Certified bond orders and spin densities of a 2×3 ladder in the attractive Hubbard model

The six sites have one orbital each, and the seven bonds are 1–2–3, 4–5–6, 1–4, 2–5 and 3–6. The Hamiltonian is H = −t Σ hᵢⱼ + U Σ nᵢ↑nᵢ↓, where hᵢⱼ = Σσ (c†ᵢσ cⱼσ + h.c.) hops along a bond. Here t = 1 and U = −2, so energies are in units of t.

Consider the lowest state of this finite lattice model with five electrons and total spin S = Sᶻ = 1/2, or the equal mixture if there are several. We bound its expectation values of 10 local operators X, such as h₁₄, Sᶻ₂, n₂↑n₂↓ and S₁·S₄. A bond's order is ⟨hᵢⱼ⟩/2.

Bounds are rounded outwards (lower ones down, upper ones up). Ratios and percentages come from the printed numbers.

The one-electron levels are ±2.414, ±1 and ±0.414, so five free electrons leave an open shell, with one in the orbital at −0.414. Site by site, the frontier orbital is (0.35, 0.50, 0.35, −0.35, −0.50, −0.35) at −0.414. A Lanczos vector of spin 1/2 over 300 determinants shows that the lowest doublet has ⟨H⟩ ≤ −9.5758, against −9.2554 for the best determinant found, a correlation energy of 0.3204. So that doublet's ⟨X⟩ lies between the least and greatest values over all moments that obey its ceiling on ⟨H⟩, make ⟨A†B⟩ a positive semidefinite matrix, and have ⟨A†Z⟩ = 0 for Z = Σnᵢ − 5 and the total Sᶻ − 1/2 and S⁺. They are also invariant under the four permutations of the sites that preserve H. A and B run over 1, cᵢσ, nᵢ, nᵢ↑nᵢ↓, cᵢ↑cᵢ↓ and the spins Sᵢ and the families below, together with adjoints, spin-rotated images and i ↔ j.

level | added | moments | ⟨H⟩ ≥ | room under the ceiling | room/correlation energy | seconds for all X
1 | nᵢ↓cᵢ↑ on the 6 sites | 100 | −9.9508 | 0.3750 | 117% | 1.3
2 | c†ⱼ↓cᵢ↑cᵢ↓ on the 7 bonds; nᵢcⱼ↑ on the 7 bonds | 340 | −9.7176 | 0.1418 | 44% | 4.3
3 | c†c and cc on all 15 pairs (the D, Q and G conditions); c†ₖ↓cᵢ↑cᵢ↓ on the 6 pairs i, k two bonds apart; nᵢcₖ↑ on the 6 pairs i, k two bonds apart; Sᶻᵢcⱼ↑ + S⁻ᵢcⱼ↓ on the 7 bonds | 962 | −9.5924 | 0.0166 | 5.2% | 40
4 | stationarity conditions, ⟨[H, A†B]⟩ = 0, true of any eigenstate, for A and B of the form cᵢ↑ or nᵢ↓cᵢ↑ | 962 | −9.5915 | 0.0157 | 4.9% | 29

Each end of each interval on ⟨X⟩ has its own verified certificate.

X | free electrons | level 1 | level 2 | level 3 | level 4 | symmetry-averaged trial state
h₁₂ | 1.061 | [0.57, 1.29] | [0.81, 1.15] | [0.978, 1.039] | [0.989, 1.030] | 1.016
h₁₄ | 1.250 | [0.49, 1.53] | [0.78, 1.37] | [1.088, 1.253] | [1.129, 1.201] | 1.186
h₂₅ | 0.500 | [−0.22, 1.31] | [0.12, 1.00] | [0.351, 0.631] | [0.453, 0.536] | 0.486
h₁₄ − h₂₅ | 0.750 | [−0.38, 1.51] | [−0.04, 1.18] | [0.473, 0.891] | [0.622, 0.737] | 0.700
Sᶻ₁ | 0.062 | [0.013, 0.146] | [0.034, 0.116] | [0.0608, 0.0840] | [0.0694, 0.0753] | 0.0717
Sᶻ₂ | 0.125 | [−0.05, 0.23] | [0.019, 0.182] | [0.0820, 0.1284] | [0.0994, 0.1111] | 0.1066
n₁↑n₁↓ | 0.188 | [0.16, 0.39] | [0.202, 0.330] | [0.2360, 0.2813] | [0.2507, 0.2644] | 0.2554
n₂↑n₂↓ | 0.125 | [0.04, 0.50] | [0.08, 0.33] | [0.124, 0.199] | [0.145, 0.176] | 0.153
S₁·S₄ | −0.141 | [−0.27, 0.28] | [−0.25, 0.26] | [−0.1120, −0.0687] | [−0.0971, −0.0836] | −0.0925
S₂·S₅ | 0.000 | [−0.34, 0.34] | [−0.27, 0.27] | [−0.0321, 0.0111] | [−0.0204, −0.0001] | −0.0090

Level 3 proves that ⟨h₁₄⟩ > ⟨h₂₅⟩ and that the interaction raises ⟨S₁·S₄⟩. Level 4 proves that the interaction raises ⟨n₂↑n₂↓⟩. Subtracting level 4's intervals of h₁₄ and h₂₅ would give [0.593, 0.748], 1.35 times as wide as bounding the difference itself. Stationarity narrows the intervals by 33% for h₁₂ up to 75% for Sᶻ₂.

A worse trial state raises the ceiling. At level 3 the interval for h₂₅ then grows like this:

ceiling raised by | room | interval | width/√room
0 | 0.0166 | [0.351, 0.631] | 2.2
0.02 | 0.0366 | [0.284, 0.699] | 2.2
0.05 | 0.0666 | [0.213, 0.772] | 2.2
0.2 | 0.2166 | [−0.007, 1.003] | 2.2

From the first row to the third, the width goes as the room to the power 0.50, near the ½ expected if the least energy at fixed ⟨X⟩ is quadratic in ⟨X⟩.